Weighted clusters for the spin-1/2 Heisenberg model on the Shastry–Sutherland lattice with centred squares, J = (1, 1, 1)

Spins 1/2 sit on the infinite Shastry–Sutherland lattice with centred squares. Its 2D cell has six sites (A1 to A4, B1, B2), and A2(0,−1) is A2 shifted by (0,−1) cells. Each cell's 18 bonds form three symmetry classes:
class 1, J₁ = 1: A1–A2, A1–A2(0,−1), A1–A3, A1–A3(−1,0), A2–A4, A2–A4(−1,0), A3–A4, A3–A4(0,−1) (making a connected net)
class 2, J₂ = 1: A1–A4(−1,0), A2–A3(0,1) (making dimers)
class 3, J₃ = 1: A1–B1, A1–B2, A2–B1(0,1), A2–B2, A3–B1(1,0), A3–B2, A4–B1(1,1), A4–B2 (spokes, making a connected net)
H = Σ J Sᵢ·Sⱼ counts each bond once, with ħ = 1. Bound the ground-state energy per site, e.

Bounds are rounded outwards (lower ones down, upper ones up). Unless stated otherwise, gaps and percentages come from the printed numbers.

Let c₁, c₂, c₃ be the means of ⟨S·S⟩ over each class. Then e = (4/3)c₁ + (1/3)c₂ + (4/3)c₃. Adding angular momenta shows 2c₁ + c₂ ≥ −3/4 on a triangle (A1, A2, A4(−1,0)) and c₁ + 2c₃ ≥ −3/4 on a triangle (A1, A2, B2). Multiplying by 1/3 and 2/3 and summing gives e ≥ −0.7500.

Any state bounds e from above. These repeat a unit along the given cell vectors, perhaps with commuting or disjoint gates on top, so that interval arithmetic can evaluate them on the infinite lattice.
optimized unit | repeated by | e ≤
twelve unentangled spins | (1,1) (1,−1) | −0.3333
twelve spins with 36 commuting gates exp(−iθSᶻSᶻ), one a bond, in local axes | (1,1) (1,−1) | −0.4610
one 12-site cluster | (1,1) (1,−1) | −0.4682
one 12-site cluster joined by three 4-site gates | (1,1) (1,−1) | −0.4927

For Anderson's cluster bound, spread one cell's total couplings, 8 for c₁, 2 for c₂ and 8 for c₃, over the matching terms in a cluster, to make an operator W. Averaged over its symmetry copies, ⟨W⟩ = 6e in the ground state, so e ≥ λ/6 for its lowest eigenvalue λ. The weights can be tuned, and other terms added with weights that cancel over equivalent places, since neither changes that average. These are six of 48 clusters tried with tuned weights, each the best trade-off of bound and simplicity in its size range, except V, picked as a weaker contrast:
I, A1 with five of its seven neighbours: A1, A4(−1,0), A2, A3(−1,0), B1, B2
II, A1 with its seven neighbours: A1, A4(−1,0), A2, A3(−1,0), B1, B2, A3, A2(0,−1)
III, A1 with its seven neighbours and three further sites: A1, A4(−1,0), A3, A2(0,−1), A4(0,−1), B1, B2, A2, A3(−1,0), B1(1,0), B2(0,−1)
IV, a triangle with its nine neighbours and one further site: A1, A2, B2, A4, A3, A4(−1,0), A2(0,−1), B1, A3(−1,0), B1(0,1), A3(0,1), A1(0,1), A3(−1,1)
V, B1 with its four neighbours and eight further sites: B1, A1, A2(0,−1), A3(−1,0), A4(−1,−1), A3, A1(0,−1), A4(−1,0), A2(−1,−1), B2, B2(−1,0), B2(0,−1), B2(−1,−1)
VI, a class-2 bond with its ten neighbours and four further sites: A1, A4(−1,0), A2, A3(−1,0), B1, B2, B1(0,1), B2(−1,0), A3, A2(−1,0), A2(0,−1), A3(−1,1), A4, A1(−1,0), A1(0,1), A4(−1,−1)

The table has certified lower bounds on e, with the number of free weights in brackets. The gap is from a row's best bound to the best trial state's energy, relative to that energy's magnitude, 0.4927.
cluster | sites | bonds by class | equal weights | tuned weights | added pair terms | added four-site terms | gap | seconds
I | 6 | 4+1+4 | −0.8927 | −0.6877 (2) | none free | none free | 40% | <0.1
II | 8 | 6+2+6 | −0.8078 | −0.6011 (5) | −0.6004 (6) | −0.6002 (9) | 22% | 0.1
III | 11 | 8+2+10 | −0.7083 | −0.5952 (8) | −0.5920 (15) | −0.5836 (88) | 18% | 3
IV | 13 | 13+3+11 | −0.6807 | −0.5841 (24) | −0.5748 (57) | not run | 17% | 7
V | 13 | 8+4+12 | −0.6780 | −0.6126 (3) | −0.5993 (6) | not run | 22% | 2
VI | 16 | 16+3+16 | −0.6656 | −0.5816 (7) | −0.5701 (17) | not run | 16% | 27
On VI, tuned weights close 49% of the gap from −0.6656 and added pair terms 6.7%. The 11 sites of III beat the 13 of V by 0.0157.

Number the sites of VI from 1 to 16. Each row's terms share its weight evenly.
for | terms | equal weight | mean in a ground state of that W | tuned weight
c₁ | 1–3, 1–4, 2–3, 2–4 | 2 | −0.051 | 4.53
c₁ | 1–9, 1–11, 2–10, 2–12 | 2 | −0.079 | 3.09
c₁ | 3–13, 3–15, 4–14, 4–16 | 2 | −0.347 | 0.37
c₁ | 9–13, 10–14, 11–16, 12–15 | 2 | −0.360 | 0.01
c₂ | 1–2 | 2/3 | −0.291 | 1.72
c₂ | 9–11, 10–12 | 4/3 | −0.415 | 0.28
c₃ | 1–5, 1–6, 2–7, 2–8 | 2 | −0.353 | 4.38
c₃ | 3–6, 3–7, 4–5, 4–8 | 2 | −0.156 | 1.66
c₃ | 5–11, 6–9, 7–12, 8–10 | 2 | −0.153 | 1.57
c₃ | 5–16, 6–13, 7–15, 8–14 | 2 | −0.123 | 0.39
Equal weights let c₁ be −0.360 on 9–13 but −0.051 on the equivalent 1–3. Tuning gives these two terms the weights 0.0025 and 1.1, and both means become −0.142 in a mixture of the tuned W's lowest states. For total Sᶻ = 0, 1, 2, 3, 4, W's lowest levels are −3.4906, −3.4769, −3.4418, −3.3915, −3.2344, and no other sector goes below the least of them. With these rounded weights, interval Cholesky factorization proves W ≥ −3.4906, so e ≥ −0.5818. The table's −0.5816 comes from a separate certificate, with the weights tuned to seven decimals.

That optimum still tells apart operators that the lattice makes equivalent. Added terms equalize the sets (a), (b) and (c) in turn, each the best of up to four tried, using three of the ten further free weights.
set | added terms | mean just before its turn | weight
(a) | S·S on 1–10, 1–12, 2–9, 2–11 | 0.026 | 0.5
(a) | S·S on 9–16, 10–15, 11–13, 12–14 | −0.134 | −0.5
(b) | S·S on 3–5, 3–8, 4–6, 4–7 | 0.026 | −0.25
(b) | S·S on 5–14, 6–15, 7–13, 8–16 | 0.168 | 0.25
(c) | S·S on 1–13, 1–16, 2–14, 2–15 | 0.127 | −0.33
(c) | S·S on 3–9, 3–12, 4–10, 4–11 | 0.170 | 0.33
The ten earlier weights are now 4.21, 3.24, 0.54, 0.01, 1.74, 0.26, 4.03, 1.93, 1.38, 0.66. With this rounding, W ≥ −3.4371, so e ≥ −0.5729, a gain of 0.0089. With unrounded weights, the three steps bring 55%, 31% and 14% of the gain. The table's −0.5701 comes from a separate certificate, with all 17 free weights tuned to seven decimals.

The best lower bound is the table's entry for VI with added pair terms, whose certificate isn't printed. So −0.5701 ≤ e ≤ −0.4927, which is 0.1594 to 0.2368 below the unentangled state's −0.3333. Diagonalizing 18 sites with periods (1,1) (1,−2) gives an uncertified −0.5497.
uncertified mean | optimum of cluster VI | best trial state | difference × coefficient in e
c₁ | −0.1361 | −0.0516 | 0.1127
c₂ | −0.2616 | −0.3273 | −0.0219
c₃ | −0.2261 | −0.2361 | −0.0133
The last column adds up to 0.0775, which differs from cluster VI's gap of 0.0774 owing to rounding.

Retuning cluster IV, without added terms, at other values of J₃ gives these bounds, beside its uncertified means:
J₃ | e ≥ | c₁ | c₂ | c₃
0.25 | −0.4303 | −0.33 | 0.09 | −0.06
0.5 | −0.4611 | −0.28 | −0.01 | −0.12
0.75 | −0.5138 | −0.21 | −0.15 | −0.19
1.25 | −0.6662 | −0.10 | −0.29 | −0.26
1.5 | −0.7563 | −0.07 | −0.34 | −0.28
2 | −0.9465 | −0.04 | −0.36 | −0.29
Used as a trial state at another J₃, the original ground state has energy e + ((4/3)c₃)(J₃ − 1), which can't be below that row's bound. Since e ≤ −0.4927, J₃ = 2 gives c₃ ≥ (−0.9465 + 0.4927)/(4/3) ≥ −0.341 and J₃ = 0.25 gives c₃ ≤ (−0.4303 + 0.4927)/(−1) ≤ −0.062.